⁵³V in the f7/2–p3/2 shell model with pairing and quadrupole forces, spin 5/2

⁵³V is modelled as three protons and ten neutrons outside an inert ⁴⁰Ca core, in the finite basis of the orbits 0f7/2 and 1p3/2 at ε = 0 and 2.1 MeV. They interact only through isovector pairing of time-reversed states, with G = 0.4 MeV (so that a J = 0 pair in one orbit gains (j + ½)G), and the force −0.12 MeV·(r₁r₂/b²)² P₂(cos θ₁₂) between distinct nucleons, for oscillator orbitals of length b. Bound E, the lowest of the 170 levels with spin I = 5/2.

After allowing for any numerical error, bounds are rounded outwards (lower ones down, upper ones up). Gaps come from the printed numbers.

Diagonal elements of the interaction V, in MeV:
f7/2–f7/2, J = 0…7: −2.18, −0.47, −0.27, −0.03, 0.19, 0.30, 0.19, −0.27
f7/2–p3/2, J = 2…5: −0.33, 0.05, 0.49, −0.59 (T = 0) and −0.36, 0.18, 0.12, 0.27 (T = 1)
p3/2–p3/2, J = 0…3: −1.29, −0.10, 0.29, −0.10
Between J = 0 pairs in f7/2, p3/2, V ≈ [−2.18, −1.74; −1.74, −1.29].

Average over all determinants of protons (f7/2)³, neutrons (f7/2)⁸ (p3/2)². Pair counts times means of the unrounded V, isospin 0 then 1, are 13.5·(−0.0643) + 41.5·0.0255 for f7/2–f7/2, 3·(−0.1080) + 19·0.1080 for f7/2–p3/2 and 1·0.0287 for p3/2–p3/2. With Σε = 4.2, this centroid, taken without regard to spin, is 6.15.

H is the sum over 78 pairs of V + (ε₁ + ε₂)/12, whose lowest eigenvalues, with their (J, T), are at least −3.408 (0, 1), −0.755 (1, 0), −0.673 (5, 0) and −0.660 (2, 1). So E ≥ 78·(−3.408) ≥ −265.83. By Sasaki's bound one pair state holds at most (13 − 1)/2 = 6 pairs, so filling the multiplets gives E ≥ 18·(−3.408) + 18·(−0.755) + 42·(−0.673) ≥ −103.20.

Minimizing ⟨H⟩ over two-body density matrices that obey necessary conditions gives a lower bound. Coupled to good angular momentum, the matrix has 30 entries, with ⟨I²⟩ = 35/4 (which fixes the spin only on average) and ⟨T²⟩ ≥ 63/4. D, Q and G require ⟨O†O⟩ ≥ 0 for O = aa, a†a† and a†a, and T1 and T2 require ⟨O†O + OO†⟩ ≥ 0 for a†a†a† and a†a†a, in blocks labelled by the rank and isospin of O. Where a row's optimum clearly violates a block not yet imposed, one is named. The last row gives up isospin averaging, to fix exactly Z = 3 valence protons.
conditions | blocks, largest size | E ≥ | gap | violated eigenvalue | time
D | 12, 3 | −137.84 | 3856% | G(1, 0): −7.1 | 10 ms
DQ | 24, 3 | −93.91 | 2649% | G(1, 0): −4.5 | 20 ms
DG | 28, 4 | −11.15 | 375% | Q(3, 0): −0.12 | 30 ms
DQG | 40, 4 | −9.43 | 328% | T2(1/2, 1/2): −0.32 | 30 ms
+T1 | 58, 12 | −4.10 | 182% | T2(1/2, 1/2): −0.067 | 60 ms
+T2 | 79, 34 | −2.48 | 137% | – | 0.2 s
+sharp Z | 86, 68 | −0.20 | 74% | – | 1 s
From above, diagonalization (1,161 states, 0.2 s) gives 2.51. So −0.20 ≤ E ≤ 2.51 MeV, with the lower bound from the +sharp Z row, whose own certificate isn't printed. Gaps to that upper bound are shares of 3.64 MeV, the trial state's gain below the centroid.

In the trial state, the DQG certificate's squares make up its gap of 11.94 MeV (Q 52%, G 48%). Of its 16 G blocks, these matter most. Listed, from unrounded values, are the lowest eigenvalue at the DQ optimum, the MeV lost if the block is dropped, its squares' value in the trial state, and the main transitions in its leading square (where that is well determined).
block | eigenvalue | loss | value | transitions
(3, 0) | −4.50 | 5.6 | 1.45 | 47% f7/2→f7/2, 33% p3/2→f7/2, 11% p3/2→p3/2
(5, 0) | −2.19 | 3.9 | 2.13 | 73% p3/2→f7/2, 25% f7/2→p3/2
(4, 0) | −2.19 | 2.6 | 0.61 | 70% p3/2→f7/2, 29% f7/2→f7/2
(2, 0) | −2.19 | 0.95 | 0.43 | 66% p3/2→f7/2, 32% f7/2→f7/2
(1, 0) | −4.50 | 0.60 | 0.34 | 56% f7/2→f7/2, 44% p3/2→p3/2
(7, 0) | −0.98 | 0.39 | 0.46 | 100% f7/2→f7/2
(0, 0) | 5.19 | 0.015 | 0.05 | –
(3, 1) | −1.17 | 0.0087 | 0.29 | 47% p3/2→p3/2, 20% p3/2→f7/2, 20% f7/2→f7/2

The orbits' occupations (uncertified), and the number of pairs in the fullest J = 0 isotriplet:
optimum | f7/2 | p3/2 | pairs
DQ | 9.00 | 4.00 | 31.42
DQG | 9.16 | 3.84 | 3.12
+T1 | 10.16 | 2.84 | 3.01
+T2 | 10.39 | 2.61 | 2.51
diagonalization | 10.53 | 2.47 | 1.63

The lowest level of each of these spins, with the same H, has these two lower bounds and upper bound:
I | DQG | +T2, proton number fixed exactly | E ≤
1/2 | −9.61 | −0.55 | 4.48
3/2 | −9.54 | −0.42 | 2.44
5/2 | −9.43 | −0.20 | 2.51
7/2 | −9.26 | 0.12 | 1.46
9/2 | −9.04 | 0.57 | 3.56
11/2 | −8.77 | 1.15 | 3.12
13/2 | −8.43 | 1.88 | 5.44
These figures can't order I = 1/2, 3/2, 5/2, 9/2 or 11/2 against I = 7/2. Above the I = 7/2 level, I = 13/2 lies at 0.42 to 5.32 MeV.